A one-dimensional mixture of one Bose gas and one Fermi gas with contact repulsion

Spinless particles fill an infinite line, with ħ = 1, total density 1 and pair potentials λc δ(x − x′). We bound the ground-state energy per particle, E, at λ = 0.05, 0.1, 0.5 and 5.

Species | Density | Mass | c with A | c with B
A (boson) | 0.7 | 1 | 6 | 1
B (fermion) | 0.3 | 0.5 | 1 | –

Bounds on E and e(γ) are rounded outwards (lower ones down, upper ones up). Gaps come from the printed numbers.

A Lieb–Liniger gas of density n, inverse mass μ and coupling g has the energy density μn³e(γ)/2, with γ = g/(μn). Here e rises from γ at weak coupling to π²/3, and is enclosed from its integral equation, at the unrounded γ. The lowest state of any symmetry is bosonic, so this is a lower bound for any set of species that share μ and g. Split H into such pieces, where the μ's of those that hold a species add to at most its 1/mass, and the g's of those that hold a pair to at most its λc. The pieces' energies add to a lower bound. Like fermions never meet, so their coupling counts as ∞.

λ | Piece | n | μ | g | γ | e(γ) ≥ | Energy
0.05 | AB | 1 | 0.064 | 0.05 | 0.781 | 0.5271 | 0.01687
0.05 | A | 0.7 | 0.936 | 0.25 | 0.382 | 0.2908 | 0.04668
0.05 | B | 0.3 | 1.936 | ∞ | ∞ | 3.289 | 0.08596
So E ≥ 0.1495.
0.1 | AB | 1 | 0.11 | 0.1 | 0.909 | 0.5938 | 0.03266
0.1 | A | 0.7 | 0.89 | 0.5 | 0.803 | 0.5384 | 0.08218
0.1 | B | 0.3 | 1.89 | ∞ | ∞ | 3.289 | 0.08392
So E ≥ 0.1987.
0.5 | AB | 1 | 0.23 | 0.5 | 2.17 | 1.109 | 0.1275
0.5 | A | 0.7 | 0.77 | 2.5 | 4.64 | 1.706 | 0.2253
0.5 | B | 0.3 | 1.77 | ∞ | ∞ | 3.289 | 0.0786
So E ≥ 0.431.
5 | AB | 1 | 0.77 | 5 | 6.49 | 1.982 | 0.763
5 | A | 0.7 | 0.23 | 25 | 155 | 3.206 | 0.126
5 | B | 0.3 | 1.23 | ∞ | ∞ | 3.289 | 0.055
So E ≥ 0.94.

From above, a group of species shares one Lieb–Liniger wavefunction, with μ averaged over its particles and g over its pairs. Groups that overlap are independent, and add the mean field λc n n′ for each two of their species.

λ | Group | n | μ | g | γ | e(γ) ≤ | Energy
0.05 | A | 0.7 | 1 | 0.3 | 0.429 | 0.3214 | 0.05512
0.05 | B | 0.3 | 2 | ∞ | ∞ | 3.290 | 0.08883
Mean field adds 0.01050, so E ≤ 0.1545.
0.1 | A | 0.7 | 1 | 0.6 | 0.857 | 0.5673 | 0.09729
0.1 | B | 0.3 | 2 | ∞ | ∞ | 3.290 | 0.08883
Mean field adds 0.02100, so E ≤ 0.2072.
0.5 | A | 0.7 | 1 | 3 | 4.29 | 1.642 | 0.2816
0.5 | B | 0.3 | 2 | ∞ | ∞ | 3.290 | 0.0888
Mean field adds 0.1050, so E ≤ 0.476.
5 | A | 0.7 | 1 | 30 | 42.9 | 3.004 | 0.515
5 | B | 0.3 | 2 | ∞ | ∞ | 3.290 | 0.089
Mean field adds 1.050, so E ≤ 1.66.

Method | λ = 0.05 | λ = 0.1 | λ = 0.5 | λ = 5
E ≥, pieces of one species (0.02 s per λ) | 0.1439 | 0.1860 | 0.370 | 0.60
E ≥, pieces of up to two species (0.03 s) | 0.1495 | 0.1987 | 0.431 | 0.94
E ≤, all independent | 0.1545 | 0.2072 | 0.476 | 1.66
E ≤, one group | 2.1385 | 2.1385 | 2.139 | 2.14
E ≤, all apart | 0.3871 | 0.5311 | 1.099 | 1.89
E ≤, best grouping | 0.1545 | 0.2072 | 0.476 | 1.66
best gap/upper bound | 3.2% | 4.1% | 9.5% | 43%